Nucleation of superconductivity in a film in a reversing magnetic field

The linearized Ginzburg–Landau operator H = −∂²/∂x² + (−i∂/∂y − A(x))² acts in the continuum strip, with ∂ψ/∂x = ½ψ at x = 0 and ∂ψ/∂x = −½ψ at x = 2.5. The field B = A′ is 1 for 0 < x < 1.5 and −2 for 1.5 < x < 2.5, and A(0) = 0. Enclose E, the bottom of the spectrum.

Bounds are rounded outwards (lower ones down, upper ones up), and the least values of G and the parabolas' minima are rounded down. Gaps come from the printed numbers.

Here A = x and −2x + 4.5 in turn. For ψ = e^(iky)f(x), the potential for f is (A − k)², with lowest level E(k).

From above, take f = 21 + 8x − 4x² on 0 < x < 2.5.
x | ∫f² | ∫f′² | ∫Af² | ∫A²f²
0 to 1.5 | 4329/5 | 24 | 27027/40 | 95337/140
1.5 to 2.5 | 6488/15 | 208/3 | 812/3 | 6394/21
The best k is ⟨A⟩ ≈ 0.72889, with energy 0.07189 + 0.75902 − 0.53128 + 0.26842 (the last from the boundary), so E ≤ 0.569.

At k = 0.7, for any continuous F, expanding ∫(f′ + Ff)² ≥ 0 bounds E(k) by the least of G = F′ − F² + (A − 0.7)².
x | F | G | least
0 to 0.25 | −0.5 + 0.4x | 0.64 − x + 0.84x² | 0.442
0.25 to 0.5 | −0.52 + 0.48x | 0.6996 − 0.9008x + 0.7696x² | 0.441
0.5 to 0.75 | −0.52 + 0.48x | 0.6996 − 0.9008x + 0.7696x² | 0.436
0.75 to 1 | −0.52 + 0.48x | 0.6996 − 0.9008x + 0.7696x² | 0.456
1 to 1.25 | −0.4 + 0.36x | 0.69 − 1.112x + 0.8704x² | 0.448
1.25 to 1.5 | −0.15 + 0.16x | 0.6275 − 1.352x + 0.9744x² | 0.460
1.5 to 1.75 | −0.51 + 0.4x | 14.5799 − 14.792x + 3.84x² | 0.453
1.75 to 2 | −0.72 + 0.52x | 14.4416 − 14.4512x + 3.7296x² | 0.442
2 to 2.25 | −0.72 + 0.52x | 14.4416 − 14.4512x + 3.7296x² | 0.457
2.25 to 2.5 | 0.09 + 0.16x | 14.5919 − 15.2288x + 3.9744x² | 0.447
The boundary terms have the right sign, as F(0) = −0.5 ≥ −0.5 and F(2.5) = 0.49 ≤ 0.5, so E(0.7) ≥ 0.436, against an uncertified estimate of 0.564.

A ranges from −0.5 to 1.5, and beyond those k the potential only rises. In between, E(k) − k² is a minimum of functions linear in k, so it's concave and lies above its chords. Fine step potentials bound E(k) at each node:
k | E(k) ≥ | parabola below E back to the last node (rounded) | its minimum
−0.5 | 1.896 | – | –
0.7 | 0.564 | k² − 1.3100k + 0.9910 | 0.561 at 0.66
0.9 | 0.586 | k² − 1.4900k + 1.1170 | 0.561 at 0.75
1.5 | 1.074 | k² − 1.5867k + 1.2040 | 0.586 at 0.9
The weakest stretch, −0.5 to 0.7, gives E ≥ 0.561.

Finite elements at k = 0.737 give E ≤ 0.56313. Adding nodes where the bound is weakest, with each E(k) bounded to five places:
nodes | weakest k | lower | gap/max abs(B) | seconds
2 | 0.71 | 0.44 | 0.062 | 0.05
4 | 0.75 | 0.56223 | 4.5e-4 | 0.09
6 | 0.74 | 0.56298 | 7.5e-5 | 0.1
With 6 nodes, the parabolas stay above the unrounded upper bound outside [0.7, 0.75], so any minimizing k lies there.

At k = 0.737, ⟨x⟩ ≈ 1.18, ⟨(A − k)²⟩ ≈ 0.226 and E″ ≈ 1.8, and the regions hold 0.6623 and 0.3377 of the state (uncertified).